The order of the levels of a stretched-exponential well

In the continuum in three dimensions, H = −∇² + V(r) (ħ = 1, mass ½), with V(r) = −25e^(−√r). A level's label starts with its number of radial nodes plus one. In what order do the lowest levels come, and how short a proof does each step have?

Bounds are rounded outwards (lower ones down, upper ones up), and each staircase's heights away from the curve that it bounds, sometimes with an extra margin. Gaps between levels come from the printed numbers.

At a fixed energy ε, the reduced radial function obeys w″ = Qw, with Q = ℓ(ℓ + 1)/r² + (V − ε). By Sturm's theorem its zeros count the sector's levels below ε, and raising Q can only remove zeros. So a staircase above Q can prove that one level is below ε, and a staircase below Q that the next is above. The table lists consecutive levels from a validated integration, with the running number of states, not counting spin. It then gives the gap to the next level, between the middles of their intervals and relative to the lower one's binding energy, a separating ε, and the fewest steps found for the two staircases, with at most 60 each and round radii.

level | E between | states | gap | ε | steps
1s | −7.858 and −7.857 | 1 | 34% | −6 | 4 + 3
1p | −5.204 and −5.203 | 4 | 17% | −4.8 | 12 + 13
2s | −4.326 and −4.325 | 5 | 17% | −3.8 | 11 + 9
1d | −3.597 and −3.596 | 10 | 13% | −3.4 | 15 + 12
2p | −3.114 and −3.113 | 13 | 16% | −2.9 | 22 + 19
3s | −2.622 and −2.621 | 14 | 4.1% | – | none found
1f | −2.515 and −2.514 | 21 | 11% | −2.4 | 17 + 15
2d | −2.229 and −2.228 | 26 | 13% | −2.1 | 25 + 21
3p | −1.936 and −1.935 | 29 | – | – | –

Two of these pairs of staircases are written out below. On a step of height ±k², let a be k times its length. Then y = w′/w becomes k(y + k tanh a)/(k + y tanh a) for +k², and k(y − k tan a)/(k + y tan a) for −k². w starts at zero, and the last step adds a zero if it's entered with y < −k. A wall is an infinitely high step, which starts w at zero or ends the count. Each row gives the radius where a step ends, its height (proved in interval arithmetic), a, the new y and the zeros so far. The proof itself uses unrounded a and y.

For 1p < −4.8, Q = 2/r² + 4.8 − 25e^(−√r), and a staircase above Q must give at least one zero:
r | height | a | y | zeros
0.2 | wall | – | ∞ | 0
0.37 | 38.82 | 1.059 | 7.933 | 0
0.54 | 5.81 | 0.4098 | 3.894 | 0
0.73 | −0.33 | 0.1091 | 2.198 | 0
1.25 | −2.08 | 0.7500 | 0.3532 | 0
1.5 | −1.65 | 0.3211 | −0.06789 | 0
1.75 | −1.2 | 0.2739 | −0.3823 | 0
2 | −0.77 | 0.2194 | −0.6401 | 0
2.35 | −0.23 | 0.1679 | −0.9322 | 0
2.8 | 0.37 | 0.2737 | −1.303 | 0
3.8 | 1.38 | 1.175 | −3.967 | 0
∞ | 4.81 | – | k ≈ 2.193 | 1

For 2s > −4.8, Q = 4.8 − 25e^(−√r), and a staircase below Q must give at most one zero:
r | height | a | y | zeros
0.12 | −20.3 | 0.5407 | 7.505 | 0
0.27 | −12.9 | 0.5387 | 2.382 | 0
0.42 | −10.1 | 0.4767 | 0.5344 | 0
0.59 | −8.3 | 0.4898 | −0.9113 | 0
1.25 | −6.8 | 1.721 | 4.931 | 1
1.5 | −3.4 | 0.4610 | 1.724 | 1
1.7 | −2.6 | 0.3225 | 0.8735 | 1
1.95 | −2 | 0.3536 | 0.2863 | 1
2.25 | −1.4 | 0.3550 | −0.1397 | 1
2.55 | −0.8 | 0.2683 | −0.4030 | 1
2.9 | −0.3 | 0.1917 | −0.5941 | 1
3.6 | 0.2 | 0.3130 | −0.7678 | 1
∞ | 1 | – | k ≈ 1.000 | 1

For 1d < −3.4, Q = 6/r² + 3.4 − 25e^(−√r), and a staircase above Q must give at least one zero:
r | height | a | y | zeros
0.4 | wall | – | ∞ | 0
0.64 | 27.62 | 1.261 | 6.173 | 0
0.83 | 6.82 | 0.4962 | 3.535 | 0
1 | 2.06 | 0.2440 | 2.440 | 0
1.2 | 0.21 | 0.09165 | 1.670 | 0
1.4 | −0.79 | 0.1778 | 1.129 | 0
2 | −1.17 | 0.6490 | 0.1721 | 0
2.3 | −0.95 | 0.2924 | −0.1152 | 0
2.55 | −0.74 | 0.2151 | −0.3122 | 0
2.85 | −0.48 | 0.2078 | −0.5065 | 0
3.2 | −0.19 | 0.1526 | −0.6982 | 0
3.6 | 0.12 | 0.1386 | −0.9004 | 0
4.2 | 0.53 | 0.4368 | −1.223 | 0
5.8 | 1.33 | 1.845 | 14.55 | 1
∞ | 3.41 | – | k ≈ 1.847 | 1

For 2p > −3.4, Q = 2/r² + 3.4 − 25e^(−√r), and a staircase below Q must give at most one zero:
r | height | a | y | zeros
0.3 | 11.16 | 1.002 | 4.381 | 0
0.5 | −0.93 | 0.1929 | 2.222 | 0
1.95 | −3.82 | 2.834 | 4.449 | 1
2.3 | −2.27 | 0.5273 | 1.313 | 1
2.6 | −1.71 | 0.3923 | 0.5456 | 1
2.85 | −1.29 | 0.2839 | 0.1878 | 1
3.1 | −0.98 | 0.2475 | −0.05949 | 1
3.4 | −0.7 | 0.2510 | −0.2791 | 1
3.7 | −0.39 | 0.1873 | −0.4343 | 1
4.2 | −0.11 | 0.1658 | −0.6273 | 1
4.9 | 0.29 | 0.3770 | −0.7464 | 1
∞ | 0.75 | – | k ≈ 0.8660 | 1